The Hartree–Fock weight in triplet OCl⁺, from energy moments

OCl⁺ has a bond of 1.48 Å, with z pointing from O to Cl. Ĥ is the Coulomb Hamiltonian of 12 electrons (12 more are frozen) in 8 orbitals: 5σ² 6σ² 7σ² 2π⁴ 3π² of Hartree–Fock (ROHF) in cc-pVTZ, and the virtual combination closest to the STO-3G space. Its rounded integrals define a finite-basis problem, not the continuum one. Energies are in mEh, with totals counted from E(ROHF) = −533.904 Eh. The spin-averaged Fock levels are 5σ −1867 (68% on O), 6σ −1383 (63% on Cl), 7σ −1052 (58% on O), 2π −963 (73% on Cl), 3π −616 (72% on O) and 8σ −18 (63% on Cl). Percentages are uncertified weights of orbitals on atoms and, below, of vectors in excitations i → a of the ROHF determinant (only the largest are listed).

ψ is the lowest of 96 ³A₂ states (in C₂v), with energy E₀. Bound w = |⟨Φ|ψ⟩|², for the ROHF determinant Φ, from its Lanczos coefficients a_k (diagonal) and b_k, which encode its energy moments, and a sharp floor under the second level. Bounds are rounded outwards. Widths are taken from the printed bounds; other table entries, intermediate steps and diagnostics use unrounded values.

As exceptions, (V/D)², the share of the variance and the share of the slack come from the printed numbers.

The second ³A₂ level (95% 2π → 3π), rounded down, is β = 102. A verified Cholesky factorization of Ĥ − β plus a rank-one term proves that only ψ lies below it (this step needs the whole matrix, and is not timed below). So w is Φ's whole weight below 102. These are the heaviest excitations in ψ, each with the norm V and mean energy D of its part of ĤΦ, and the first-order weight (V/D)² (all uncertified):
excitation | coupling V | energy D | (V/D)² | weight in ψ
7σ 2π → 3π 8σ | 208 | 1079 | 0.037 | 0.027
2π² → 3π² | 110 | 638 | 0.030 | 0.019
2π → 3π | 0 | – | 0 | 0.015
7σ² → 8σ² | 123 | 1337 | 0.0085 | 0.0043
5σ 2π → 3π 8σ | 121 | 1738 | 0.0048 | 0.0027

Their V² make up 78% of the variance, b₁² = 330.44². With a₁ = 0, Cantelli's inequality gives w ≥ 102²/(102² + 330.44²) ≈ 0.086. Next, a₂ = 1697.61, so the Ritz values are 848.805 ∓ √(848.805² + 330.44²) = −62.05 and 1759.66. As E₀ is below the first, averaging (Ĥ − 1759.66)² in Φ gives w ≤ (330.44² + 1759.66²)/1821.71² ≈ 0.966 (Gauss). For the other side, the pivots of the Lanczos matrix minus β start from d₁ = −102, with d₂ = 1697.61 − 102 + 330.44²/102 = 2666.1. Closing the chain with a* = β + b₂²/d₂ = 102 + 699.89²/2666.1 = 285.7 makes β an eigenvalue, with the levels −150.5, 102 and 2031.9 (Gauss–Radau) and the lowest eigenvector (1, −0.4556, 0.7309). No spectrum with these moments has less weight below β (Chebyshev–Markov–Stieltjes), so w ≥ 1/(1 + 0.4556² + 0.7309²) ≈ 0.574.

Repeating this for 10 steps (0.6 ms to find a_k and b_k), the lowest levels also enclose E₀ (Lehmann, Ritz). The last column uses the uncertified w = 0.92222:
k | a_k | b_k | d_k | a* | E₀ ≥ | E₀ ≤ | w ≥ | w ≤ | width/(1 − w)
1 | 0 | 330 | −102 | −969 | −1070.6 | 0 | 0.086 | 1 | 12
2 | 1698 | 700 | 2666 | 286 | −150.6 | −62.0 | 0.574 | 0.966 | 5.0
3 | 1984 | 915 | 1698 | 596 | −90.1 | −71.3 | 0.823 | 0.951 | 1.6
4 | 1852 | 1016 | 1257 | 923 | −81.0 | −74.2 | 0.885 | 0.942 | 0.73
5 | 1856 | 936 | 933 | 1041 | −78.9 | −75.9 | 0.903 | 0.934 | 0.40
6 | 1950 | 829 | 909 | 857 | −78.0 | −76.8 | 0.912 | 0.927 | 0.19
7 | 2120 | 938 | 1263 | 799 | −77.54 | −77.12 | 0.9174 | 0.9236 | 0.080
8 | 2238 | 765 | 1439 | 509 | −77.31 | −77.20 | 0.9209 | 0.9227 | 0.023
9 | 1471 | 751 | 962 | 688 | −77.261 | −77.227 | 0.92172 | 0.92235 | 0.0081
10 | 1845 | 655 | 1157 | 473 | −77.2424 | −77.2344 | 0.92207 | 0.92224 | 0.0022

At k = 3, 78% of the slack is in the lower bound, whose spectrum puts 0.14 at 102. The true second level has no weight, and the heaviest excited levels have 0.028 at 200 (79% 2π → 3π), 0.0047 at 916 (33% 7σ 2π → 3π 8σ) and 0.0074 at 1359 (24% 7σ² → 8σ²), uncertified. Lowering β to 12 or −41 would leave w ≥ 0.590 or 0.160. Knowing E₀ = −77.24 would give Eckart's w ≥ 102/179.24 ≈ 0.569, and Gordon's w ≤ 1/(1 + (77.24/330.44)²) ≈ 0.949, and then [0.869, 0.936] at k = 2, [0.906, 0.928] at k = 3 and [0.9154, 0.9240] at k = 4.

Varying O–Cl, with new orbitals each time:
O–Cl | b₁ | a₂ | b₂ | β | w ≥ (Cantelli) | w at k = 2 | w later | heaviest excitation
1.30 Å | 319 | 2059 | 822 | 196 | 0.273 | [0.765, 0.978] | [0.9581, 0.9630] at k = 5 | 1.6% 2π² → 3π²
1.48 Å | 330 | 1698 | 700 | 102 | 0.086 | [0.574, 0.966] | [0.9209, 0.9227] at k = 8 | 2.7% 7σ 2π → 3π 8σ
1.70 Å | 260 | 1371 | 654 | 51 | 0.037 | [0.381, 0.968] | [0.8058, 0.8105] at k = 9 | 8.1% 2π → 3π
2.00 Å | 196 | 1163 | 571 | 9 | 0.002 | [0.145, 0.974] | [0.7095, 0.7126] at k = 13 | 12% 7σ 2π → 3π 8σ
2.40 Å | 159 | 1133 | 465 | −19 | none | [0, 0.982] | [0.6376, 0.6426] at k = 17 | 19% 7σ 2π → 3π 8σ

So w falls at each step from 1.30 Å to 2.40 Å.